A sum of squares for a Heisenberg magnet on an open chain of six sites

Site i has spin sᵢ and spin vector Sᵢ (ħ = 1). Enclose the lowest eigenvalue E₀ of
  (a) H = 4S₁·S₂ + 4S₂·S₃ + 2S₃·S₄ + 5S₄·S₅ + 5S₅·S₆, with all spins 1/2
  (b) H = S₁·S₂ + S₂·S₃ + S₃·S₄ + S₄·S₅ + S₅·S₆, with all spins 1/2

Bounds are rounded outwards (lower ones down, upper ones up). Percentages come from the rounded numbers as printed.

(a) The aim is to write the energy as a constant plus squares A†A, whose means cannot be negative. Write [i j] for 4Sᵢ·Sⱼ. For spins ½, [i j]² = 3 − 2[i j] and [i j][j k] + [j k][i j] = 2[i k]. Let K = 4H = 4[1 2] + 4[2 3] + 2[3 4] + 5[4 5] + 5[5 6], and take
  A₁ = 9 + 3[1 2] + [1 3] + 2[2 3]
    A₁² = 123 + 40[1 2] + 28[1 3] + 34[2 3]
  A₂ = 4 + [4 5] + [5 6]
    A₂² = 22 + 6[4 5] + 6[5 6] + 2[4 6]
  A₃ = [1 6] + 3[3 6] + 6[4 6]
    A₃² = 138 − 2[1 6] + 6[1 3] + 12[1 4] − 18[3 6] + 36[3 4] − 72[4 6]
  A₄ = 2 + 2[1 2] + 9[1 3] + 4[1 4] + [1 6]
    A₄² = 310 − 126[1 3] − 16[1 4] + 2[1 6] + 36[2 3] + 16[2 4] + 4[2 6] + 72[3 4] + 18[3 6] + 8[4 6]
Let W = 6A₁² + 50A₂² + A₃² + A₄², and compare it with the energy term by term:
operator | coefficient in W | in 60K
[1 2] | 6·40 = 240 | 240
[2 3] | 6·34 + 36 = 240 | 240
[3 4] | 36 + 72 = 108 | 120
[4 5] | 50·6 = 300 | 300
[5 6] | 50·6 = 300 | 300
[1 3] | 6·28 + 6 − 126 = 48 | 0
[4 6] | 50·2 − 72 + 8 = 36 | 0
[1 6] | −2 + 2 = 0 | 0
[1 4] | 12 − 16 = −4 | 0
[3 6] | −18 + 18 = 0 | 0
[2 4] | 16 | 0
[2 6] | 4 | 0
1 | 6·123 + 50·22 + 138 + 310 = 2286 | 0
So 60K = W − 2286 + 12[3 4] − 48[1 3] − 36[4 6] + 4[1 4] − 16[2 4] − 4[2 6]. As ⟨W⟩ ≥ 0 and each bracket is −3 or 1, 4E₀ ≥ (−2286 − 36 − 48 − 36 − 12 − 16 − 4)/60 = −1219/30 ≥ −40.6334.

For an upper bound, take 3a + 2b − c, where a = (1,2)(3,4)(5,6), b = (1,6)(2,3)(4,5), c = (1,3)(2,5)(4,6) are products of singlets (↑↓ − ↓↑)/√2. Between two of them, Sᵢ·Sⱼ is −3/4 or 3/4 times the overlap if their bonds link i to j in an odd or even number of steps, and otherwise 0. So
  ⟨a|H|a⟩ = (3/4)(−4 − 2 − 5) = −33/4
  ⟨a|b⟩ = 1/4, ⟨a|H|b⟩ = (3/16)(−4 − 4 − 2 − 5 − 5) = −15/4
  ⟨a|c⟩ = 1/4, ⟨a|H|c⟩ = (3/16)(−4 + 4 − 2 + 5 − 5) = −3/8
  ⟨b|H|b⟩ = (3/4)(−4 − 5) = −27/4
  ⟨b|c⟩ = 1/4, ⟨b|H|c⟩ = (3/16)(4 − 4 − 2 − 5 + 5) = −3/8
  ⟨c|H|c⟩ = (3/4)(0) = 0
and ⟨H⟩ = [9·(−33/4) + 12·(−15/4) − 6·(−3/8) + 4·(−27/4) − 4·(−3/8)]/[9 + 12·(1/4) − 6·(1/4) + 4 − 4·(1/4) + 1] = −285/29 ≤ −9.8275.

Hence −10.1584 ≤ E₀ ≤ −9.8275, a gap of 3.4% of the trial energy's depth below the spectrum's mean (at 0). Numerically (uncertified) E₀ ≈ −9.8335, so the lower bound has 98% of the slack.

(b) H is unchanged by the site permutation (1 6)(2 5)(3 4). Average the ground state over the group that this generates, and write ≃ between operators that then have equal means. Let K = 4H ≃ 2[1 2] + 2[2 3] + [3 4], and take
  A₁ = 9 + 2[4 5] + [4 6] + 3[5 6]
    A₁² = 123 + 34[4 5] + 28[4 6] + 40[5 6] ≃ 123 + 34[2 3] + 28[1 3] + 40[1 2]
  A₂ = 3[3 6] + 5[4 6]
    A₂² = 102 − 18[3 6] + 30[3 4] − 50[4 6] ≃ 102 − 18[1 4] + 30[3 4] − 50[1 3]
  A₃ = 7 + [1 4] + 2[3 4] + [4 5]
    A₃² = 67 + 12[1 4] + 20[3 4] + 12[4 5] + 4[1 3] + 2[1 5] + 4[3 5] ≃ 67 + 12[1 4] + 20[3 4] + 12[2 3] + 4[1 3] + 2[1 5] + 4[2 4]
Let W = 6A₁² + 2A₂² + 3A₃²:
operator | in W | in 120K
[1 2] | 6·40 = 240 | 240
[2 3] | 6·34 + 3·12 = 240 | 240
[3 4] | 2·30 + 3·20 = 120 | 120
[1 3] | 6·28 + 2·(−50) + 3·4 = 80 | 0
[1 4] | 2·(−18) + 3·12 = 0 | 0
[1 5] | 3·2 = 6 | 0
[2 4] | 3·4 = 12 | 0
1 | 6·123 + 2·102 + 3·67 = 1143 | 0
So 120K ≃ W − 1143 − 80[1 3] − 6[1 5] − 12[2 4]. Thus 4E₀ ≥ (−1143 − 80 − 6 − 12)/120 = −1241/120 ≥ −10.3417.

For an upper bound, take 4a + 2b − c, where a = (1,2)(3,4)(5,6), b = (1,6)(2,3)(4,5), c = (1,3)(2,5)(4,6). So
  ⟨a|H|a⟩ = (3/4)(−1 − 1 − 1) = −9/4
  ⟨a|b⟩ = 1/4, ⟨a|H|b⟩ = (3/16)(−1 − 1 − 1 − 1 − 1) = −15/16
  ⟨a|c⟩ = 1/4, ⟨a|H|c⟩ = (3/16)(−1 + 1 − 1 + 1 − 1) = −3/16
  ⟨b|H|b⟩ = (3/4)(−1 − 1) = −3/2
  ⟨b|c⟩ = 1/4, ⟨b|H|c⟩ = (3/16)(1 − 1 − 1 − 1 + 1) = −3/16
  ⟨c|H|c⟩ = (3/4)(0) = 0
and ⟨H⟩ = [16·(−9/4) + 16·(−15/16) − 8·(−3/16) + 4·(−3/2) − 4·(−3/16)]/[16 + 16·(1/4) − 8·(1/4) + 4 − 4·(1/4) + 1] = −219/88 ≤ −2.4886.

Hence −2.5855 ≤ E₀ ≤ −2.4886, a gap of 3.9% of the trial energy's depth below the spectrum's mean (at 0). Numerically E₀ ≈ −2.4936, so the lower bound has 95% of the slack.